Forces and potentials from energy bounds for ¹A′ and ³A′ in He₂H³⁺ (isosceles triangle with apex angle 90°, R = 0.8 bohr)

Two electrons move in the continuum around fixed nuclei: He(1) and H are each a distance R from He(2), at an angle of 90°, where R = 0.8. In atomic units Ĥ = h₁ + h₂ + 1/r₁₂, with h = −∇²/2 − 2/r_He(1) − 2/r_He(2) − 1/r_H. Energies omit the nuclear repulsion, 2/0.8 + 4/0.8 + 2/1.131 ≈ 9.268. The point group is Cs, with He(1) at (0.51, 0, 0), He(2) at (−0.25, −0.25, 0) and H at (−0.51, 0.51, 0). In each of the sectors ¹A′ (totally symmetric) and ³A′, the levels are E₀ ≤ E₁ ≤ …, with each multiplet counted once. What does an enclosure of E₀ prove about the exact state?

Bounds are rounded outwards (lower ones and ρ down, upper ones up), and the factor 2λ + 2c − s is rounded up. Relative widths come from the printed numbers.

Certified lower bounds on the levels of h include −5.999 (1a′), −3.507 (2a′), −2.864 (3a′) and −2.111 (4a′). Their sums bound the levels of Ĥ, as the repulsion is positive. Bazley's projection, 1/r₁₂ ≥ (Q r₁₂ Q)⁻¹ with Q spanned by the pairs of 25 orbitals, restores part of it:

sector | some low configurations without repulsion | Bazley's E₀ ≥ | Bazley's E₁ ≥
¹A′ | (1a′)² −11.998, 1a′ 2a′ −9.506, 1a′ 3a′ −8.863 | −10.675 | −8.303
³A′ | 1a′ 2a′ −9.506, 1a′ 3a′ −8.863, 1a′ 4a′ −8.110 | −8.655 | −8.083

A normalized ψ of K correlated Gaussians has λ = ⟨Ĥ⟩ and r = (Ĥ − λ)ψ. Even with half its kinetic energy, h is certified to stay above −8.3. So with T the electrons' kinetic energy and any s > 0, Ĥ + c ≥ (T + s)/2 for c = 16.6 + s/2. Given ρ ≤ E₁ and μ ≥ ⟨r|(Ĥ + c)⁻¹|r⟩, the weighted Temple inequality bounds λ − E₀ by ε = μ(ρ + c)/(ρ − λ). Where Bazley's bound on E₀ is closer, ε is the distance to that. The part χ of ψ orthogonal to the exact state lies above ρ and has ⟨χ|Ĥ − E₀|χ⟩ ≤ ε, so ‖χ‖² ≤ b = ε/(ρ − λ) and ⟨χ|T|χ⟩ ≤ τ = 2ε + (2λ + 2c − s)b. By hydrogen's inequality ⟨χ|1/r|χ⟩ ≤ ‖χ‖‖∇χ‖, its 1/r₁₂ is at most √(bτ), and its Σ1/r over both electrons twice that. For an operator A ≥ 0, √⟨A⟩ obeys the triangle inequality, so the exact mean lies between the two values (√⟨ψ|A|ψ⟩ ± √⟨χ|A|χ⟩)², once the larger is divided by 1 − b. Each step is rounded outwards, with μ covering the rounding of λ, and each ± has one more unit in its last digit for the rounding of the root before it.

¹A′ has ρ = −8.303, s = 5 and c = 19.1. Some smaller bases give:

K | λ | μ | ε | b | τ | √(T in ψ) ± √τ | exact T
32 | −10.5992 | 0.00393 | 0.0185 | 0.00806 | 0.134 | 2.259 ± 0.368 | [3.5, 7.0]
64 | −10.60064 | 0.000593 | 0.00279 | 0.00122 | 0.0203 | 2.259 ± 0.144 | [4.4, 5.8]
128 | −10.600854 | 7.17×10⁻⁵ | 0.000337 | 0.000147 | 0.00244 | 2.2592 ± 0.0495 | [4.88, 5.34]

At K = 256 (54 s), λ = −10.6008772 and μ = 8.66×10⁻⁶. Rounding up, ε = 0.0000407, b = 0.0000407/2.2978772 = 1.78×10⁻⁵, τ = 2·0.0000407 + 12.00·1.78×10⁻⁵ = 0.000295 and √(bτ) = 7.25×10⁻⁵.

A | mean in ψ | its root ± √(bound in χ) | exact mean | relative width
T | 5.10425 | 2.2593 ± 0.0173 | [5.02, 5.19] | 3.3%
1/r₁₂ | 1.302630 | 1.14133 ± 0.00853 | [1.283, 1.323] | 3.1%
Σ1/r_He(1) | 3.46804 | 1.8623 ± 0.0122 | [3.422, 3.514] | 2.7%
Σ1/r_He(2) | 3.82682 | 1.9562 ± 0.0122 | [3.779, 3.875] | 2.5%
Σ1/r_H | 2.41804 | 1.5550 ± 0.0122 | [2.380, 2.457] | 3.2%

³A′ has ρ = −8.083, s = 5 and c = 19.1. Some smaller bases give:

K | λ | μ | ε | b | τ | √(T in ψ) ± √τ | exact T
32 | −8.635 | 0.00743 | 0.020 | 0.0363 | 0.619 | 2.418 ± 0.788 | [2.6, 10.7]
64 | −8.6388 | 0.00120 | 0.0162 | 0.0292 | 0.498 | 2.418 ± 0.707 | [2.9, 10.1]
128 | −8.63933 | 0.000157 | 0.00311 | 0.00560 | 0.0955 | 2.418 ± 0.311 | [4.4, 7.5]

At K = 256 (54 s), λ = −8.639392 and μ = 2.06×10⁻⁵. Rounding up, ε = 0.000408, b = 0.000408/0.556392 = 0.000734, τ = 2·0.000408 + 15.93·0.000734 = 0.0126 and √(bτ) = 0.00305.

A | mean in ψ | its root ± √(bound in χ) | exact mean | relative width
T | 5.8472 | 2.418 ± 0.114 | [5.3, 6.5] | 21%
1/r₁₂ | 0.83548 | 0.9140 ± 0.0554 | [0.73, 0.95] | 26%
Σ1/r_He(1) | 3.28874 | 1.8135 ± 0.0783 | [3.01, 3.59] | 18%
Σ1/r_He(2) | 3.23557 | 1.7988 ± 0.0783 | [2.96, 3.53] | 18%
Σ1/r_H | 2.27348 | 1.5078 ± 0.0783 | [2.04, 2.52] | 21%

The total energy E is E₀ ∈ [λ − ε, λ] plus the centres' own [9.2677, 9.2678]. The virial theorem gives the force on a uniform stretch, −R dE/dR = E + ⟨T⟩:

state | E | E + ⟨T⟩ | dE/dR | the frame tends to
¹A′ | [−1.3333, −1.3330] | [3.6867, 3.8570] | [−4.83, −4.60] | expand
³A′ | [0.6279, 0.6285] | [5.9279, 7.1285] | [−9.0, −7.4] | expand

The exact means are ordered (with overlapping ones in braces) as follows.
T: ¹A′ < ³A′
1/r₁₂: ³A′ < ¹A′
Σ1/r_He(1): {³A′, ¹A′}
Σ1/r_He(2): ³A′ < ¹A′
Σ1/r_H: {³A′, ¹A′}